Smearing bounds for an electron gas in two bands

Point charges Z fill space on a rigid background of charge density −3/(4πr_s³), with Coulomb forces, in Hartree units. We bound the ground-state energy per particle, ε, at r_s = 0.6, 3, 20 and 100.

Species | Fixed share | Z | Principal masses | Statistics
A | 0.4 | 1 | 1 | Fermi, four flavours
B | 0.6 | 1 | 3, 3, 60 | Fermi, twelve flavours

Bounds are rounded outwards (lower ones down, upper ones up) unless marked ≈, and each species' trial energy is rounded up. Gaps come from the printed numbers.

Following Lieb and Narnhofer, smear each charge over a radius R, with a share Q(y) of it within yR. By Newton's theorem that lowers the repulsion, and with the self-energies Z²α/R added the electrostatic energy is positive. Here α = (1 + ∫₀¹Q²/y² dy)/2. The background costs ZβR²/(2r_s³) more, with β = ∫₀¹y² dQ. The best R = r_s∛(Zα/β) bounds the potential energy by −cZ^(5/3)/r_s, where c = (3/2)∛(α²β).

(a) The density ∝ (1 + 2y)(1 − y³) has Q = (7/8)y³ + (21/16)y⁴ − (7/16)y⁶ − (3/4)y⁷, so Q²/y² = (49/64)y⁴ + (147/64)y⁵ + (441/256)y⁶ − (49/64)y⁷ − (315/128)y⁸ − (63/32)y⁹ + (49/256)y¹⁰ + (21/32)y¹¹ + (9/16)y¹². Then 2α = 1 + 49/320 + 49/128 + 63/256 − 49/512 − 35/128 − 63/320 + 49/2816 + 7/128 + 9/208 = 487389/366080, and β = 21/40 + 7/8 − 21/64 − 7/12 = 469/960. So ∛(α/β) = 1.109 and c ≤ 0.9007.

(b) The density ∝ y²(1 + 2y²)(1 − y²)² has Q = (33/8)y⁵ − (55/8)y⁹ + (15/4)y¹¹, so Q²/y² = (1089/64)y⁸ − (1815/32)y¹² + (495/16)y¹⁴ + (3025/64)y¹⁶ − (825/16)y¹⁸ + (225/16)y²⁰. Then 2α = 1 + 121/64 − 1815/416 + 33/16 + 3025/1088 − 825/304 + 75/112 = 38984/29393, and β = 165/56 − 45/8 + 165/52 = 45/91. So ∛(α/β) = 1.103 and c ≤ 0.9021.

(c) The density ∝ y³(1 + 2y)(1 − y) has Q = (14/5)y⁶ + (12/5)y⁷ − (21/5)y⁸, so Q²/y² = (196/25)y¹⁰ + (336/25)y¹¹ − (444/25)y¹² − (504/25)y¹³ + (441/25)y¹⁴. Then 2α = 1 + 196/275 + 28/25 − 444/325 − 36/25 + 147/125 = 21496/17875, and β = 21/10 + 28/15 − 84/25 = 91/150. So ∛(α/β) = 0.9970 and c ≤ 0.9047.

The uniform ball has α = β = 3/5 and c = 9/10, the best of these. Ideal Fermi seas, with the masses' geometric mean, bound the kinetic energy by (0.4 × 0.37789 + 0.6 × 0.029233)/r_s² ≈ 0.16870/r_s². From above, fermions take the best of a Fermi sea, a polarized one and a polarized determinant of Gaussians on a bcc lattice. The species are either mixed but independent, or apart in neutral domains, and the table has each one's energy per particle.

r_s | 0.6 | 3 | 20 | 100
ε ≥, (a) | −1.033 | −0.2815 | −0.04462 | −0.008991
ε ≥, (b) | −1.035 | −0.2820 | −0.04469 | −0.009005
ε ≥, (c) | −1.040 | −0.2829 | −0.04482 | −0.009031
ε ≥, uniform balls | −1.032 | −0.2813 | −0.04458 | −0.008984
A mixed | 0.604 (sea) | −0.0473 (sea) | −0.02239 (crystal) | −0.005652 (crystal)
B mixed | −0.254 (polarized) | −0.1457 (crystal) | −0.03156 (crystal) | −0.007001 (crystal)
ε ≤, mixed | 0.090 | −0.1063 | −0.02789 | −0.006461
A apart | 1.328 (sea) | −0.0438 (sea) | −0.02805 (crystal) | −0.007457 (crystal)
B apart | −0.237 (sea) | −0.1612 (crystal) | −0.03679 (crystal) | −0.008241 (crystal)
ε ≤, apart | 0.389 | −0.1142 | −0.03329 | −0.007927
best gap/(0.9/r_s) | 75% | 56% | 25% | 12%